A donor in a flat parabolic dot

The confinement has ω_x = 0.1 and ω_y = 0.5. In effective atomic units and without spin, H = ½p² + 0.005x² + 0.125y² − 1/r. Enclose E, the lowest level with odd parity under x → −x and odd parity under y → −y, in the 2D continuum.

Bounds, including intermediate ones, are rounded outwards (lower ones down, upper ones up). Gaps and percentages come from the printed numbers.

Expanded, H = H₀ − 1/r with H₀ = ½p² + 0.005x² + 0.125y². Its normal modes have Ω = 0.1 along x, with one quantum of 0.1 for the odd parity; Ω = 0.5 along y, with one quantum of 0.5 for the odd parity. So its spectrum in the sector starts at E₀ = 0.9.

Dropping the harmonic terms leaves the Coulomb level n = 5/2, so E ≥ −2/25. Giving 0.185p² to the attraction puts its level n = 5/2 at −0.08/0.37. Then H₀ − 0.185p² starts at 0.9·√0.63 ≥ 0.7143. Together, E ≥ 0.4980. From above, the trial function r² e^(−λr) with n, abs(m) = 5/2, 2 has ⟨H⟩ = 0.5λ² − 0.4λ + 0.6825/λ², and λ = 1.2 gives E ≤ 0.7140.

To prove E ≥ ε, show that H − ε has no negative eigenvalue. For a share t of the kinetic energy, write H − ε = [t(p² + λ²)/2 − 1/r] + W. The bracket is diagonal in the Sturmians, which are Coulomb functions with the common exponent λ and ⟨1/r⟩ = 1. Its entries are tλn − 1, with n = radial nodes + |m| + ½, so only the first few are negative. If W ≥ 0, then W ≥ WP(PWP)⁻¹PW for any projector P (Aronszajn), and with P on a few Sturmians that leaves a finite matrix. For one function φ, with w = ⟨s, Wφ⟩ on each Sturmian s, the determinant changes sign, so that one negative eigenvalue is lifted, if ⟨φ, Wφ⟩ + Σw²/(tλn − 1) < 0. Sturmians left out of a table have w = 0.

Take t = 0.27, λ = 1.3 and ε = 0.537. Then H₀ − 0.135p² starts at 0.9·√0.73 ≥ 0.76896. That is at least ε + tλ²/2 = 0.76515, so W ≥ 0. For the single Sturmian φ with n, abs(m) = 5/2, 2,
  Wφ = [2.3725/r − 1.382 + 0.005x² + 0.125y²]φ.
The table has each operator's element between s and φ at λ = 1. By scaling, w is their sum with the weights −1.382/1.3 ≈ −1.0631, 0.005/1.3³ ≈ 0.0022758 and 0.125/1.3³ ≈ 0.056896, plus 2.3725 for s = φ.
s (n, abs(m)) | overlap | x² | y² | w | tλn − 1 | w²/(tλn − 1)
5/2, 2 | 5/2 | 105/8 | 105/8 | 0.4914 | −0.1225 | −1.971
7/2, 2 | −√5/2 | −63√5/8 | −63√5/8 | 0.1466 | 0.2285 | 0.09405
9/2, 2 | 0 | 21√15/8 | 21√15/8 | 0.6016 | 0.5795 | 0.6245
9/2, 4 | 0 | 9√105/8 | −9√105/8 | −0.6297 | 0.5795 | 0.6842
11/2, 2 | 0 | −3√35/8 | −3√35/8 | −0.1313 | 0.9305 | 0.01853
11/2, 4 | 0 | −3√105/8 | 3√105/8 | 0.2099 | 0.9305 | 0.04735
The last column and ⟨φ, Wφ⟩ = 0.4914 add up to −0.011 < 0. That lifts the bracket's only negative entry, so E ≥ 0.537.

A mixture φ = Σ c·s does better, at t = 0.21, λ = 1.5 and ε = 0.552. Then H₀ − 0.105p² starts at 0.9·√0.79 ≥ 0.79993. That covers ε + tλ²/2 = 0.78825. With ⟨X⟩ for ⟨s, Xφ⟩ at λ = 1.5,
  w = ⟨s, Wφ⟩ = 1.185·n·c − 1.677⟨1⟩ + 0.005⟨x²⟩ + 0.125⟨y²⟩.
s (n, abs(m)) | c | ⟨1⟩ | ⟨x²⟩ | ⟨y²⟩ | w | tλn − 1 | w²/(tλn − 1)
5/2, 2 | 20 | 37.805 | 116.32 | 95.823 | 8.410 | −0.2125 | −332.8
7/2, 2 | −6 | −27.752 | −191.78 | −145.95 | 2.452 | 0.1025 | 58.66
9/2, 2 | −1 | 3.9282 | 145.28 | 92.368 | 0.3523 | 0.4175 | 0.30
9/2, 4 | 3 | 9.000 | 160.3 | −50.32 | −4.584 | 0.4175 | 50.33
11/2, 2 | 0 | 1.528 | −47.03 | −12.39 | −4.346 | 0.7325 | 25.79
11/2, 4 | 0 | −3.000 | −106.0 | −4.042 | 3.996 | 0.7325 | 21.80
13/2, 2 | 0 | 0 | 0.2597 | −11.99 | −1.497 | 1.0475 | 2.139
13/2, 4 | 0 | 0 | 24.46 | 24.74 | 3.215 | 1.0475 | 9.868
13/2, 6 | 0 | 0 | 39.36 | −39.36 | −4.723 | 1.0475 | 21.30
15/2, 2 | 0 | 0 | 2.307 | 4.133 | 0.5282 | 1.3625 | 0.20
15/2, 4 | 0 | 0 | −0.5056 | −8.058 | −1.010 | 1.3625 | 0.75
15/2, 6 | 0 | 0 | −10.92 | 10.92 | 1.310 | 1.3625 | 1.3
Here Σ cw = 139.4 and the last column sums to −140.4. Their total is negative, so E ≥ 0.552.

Now P takes all Sturmians with n ≤ N. The upper bound is Rayleigh–Ritz's in the same shells, with its own λ, and both are checked in interval arithmetic.
N | functions | λ | t | lower | upper | gap/binding | seconds, given λ
5/2 | 1 | 1.3 | 0.27 | 0.537 | 0.72 | 0.55 | 0.02
7/2 | 2 | 1.8 | 0.17 | 0.544 | 0.68 | 0.41 | 0.02
9/2 | 4 | 1.5 | 0.213 | 0.5579 | 0.594 | 0.11 | 0.02
13/2 | 9 | 1.5 | 0.21 | 0.5636 | 0.5711 | 0.022 | 0.01
17/2 | 16 | 2 | 0.1357 | 0.56528 | 0.5672 | 0.0057 | 0.02
23/2 | 30 | 2 | 0.1354 | 0.565867 | 0.56605 | 5.5e-4 | 0.03
31/2 | 56 | 2 | 0.1354 | 0.5659186 | 0.5659266 | 2.4e-5 | 0.04
43/2 | 110 | 3 | 0.06738 | 0.56592310 | 0.56592323 | 3.9e-7 | 0.1
The binding energy obeys 0.33407677 ≤ E₀ − E ≤ 0.33407690, and relative gaps use its lower end. The earlier lower bounds fall short of the best upper one by 193% (free atom), 20% (shared kinetic energy), 8.7% (one-function projection) and 4.2% (mixture). For a host like CdTe (mass 0.1, permittivity 10) the energy unit is 27.2 meV, so this level lies about 9.09 meV below E₀.

Keeping only the lowest angular momenta, at N = 31/2 and the same λ, with t searched afresh:
max abs(m) | its weight in ψ at N = 43/2 (uncertified) | lower | upper
2 | 0.8463 | 0.546 | 0.658
4 | 0.1332 | 0.5629 | 0.584
6 | 0.0179 | 0.56547 | 0.5695
8 | 0.0023 | 0.565836 | 0.56658
10 | 3.0e-4 | 0.565904 | 0.56604

The best Ritz function's moments (uncertified), with the first trial's in brackets, are ⟨1/r⟩ ≈ 0.385 (0.480), ⟨x²⟩ ≈ 7.42 (3.65) and ⟨y²⟩ ≈ 2.74 (3.65).

Varying a factor on the confining frequencies:
factor | E₀ | binding at least | at most
0.3 | 0.27 | 0.20589 | 0.20590
0.7 | 0.63 | 0.28775 | 0.28776
1 | 0.9 | 0.33407 | 0.33408
1.4 | 1.26 | 0.38606 | 0.38607

The sector's lowest level of H + gy² is concave in g, and its slope is the mean ⟨y²⟩. So the chords between lower bounds at ±g and E ≤ 0.56592323 enclose that mean.
g | lower at g | lower at −g | mean ≥ | ≤
0.002 | 0.57137537 | 0.56043096 | 2.726 | 2.747
0.0001 | 0.56619663 | 0.56564939 | 2.7340 | 2.7384
0.00002 | 0.56597782 | 0.56586831 | 2.729 | 2.746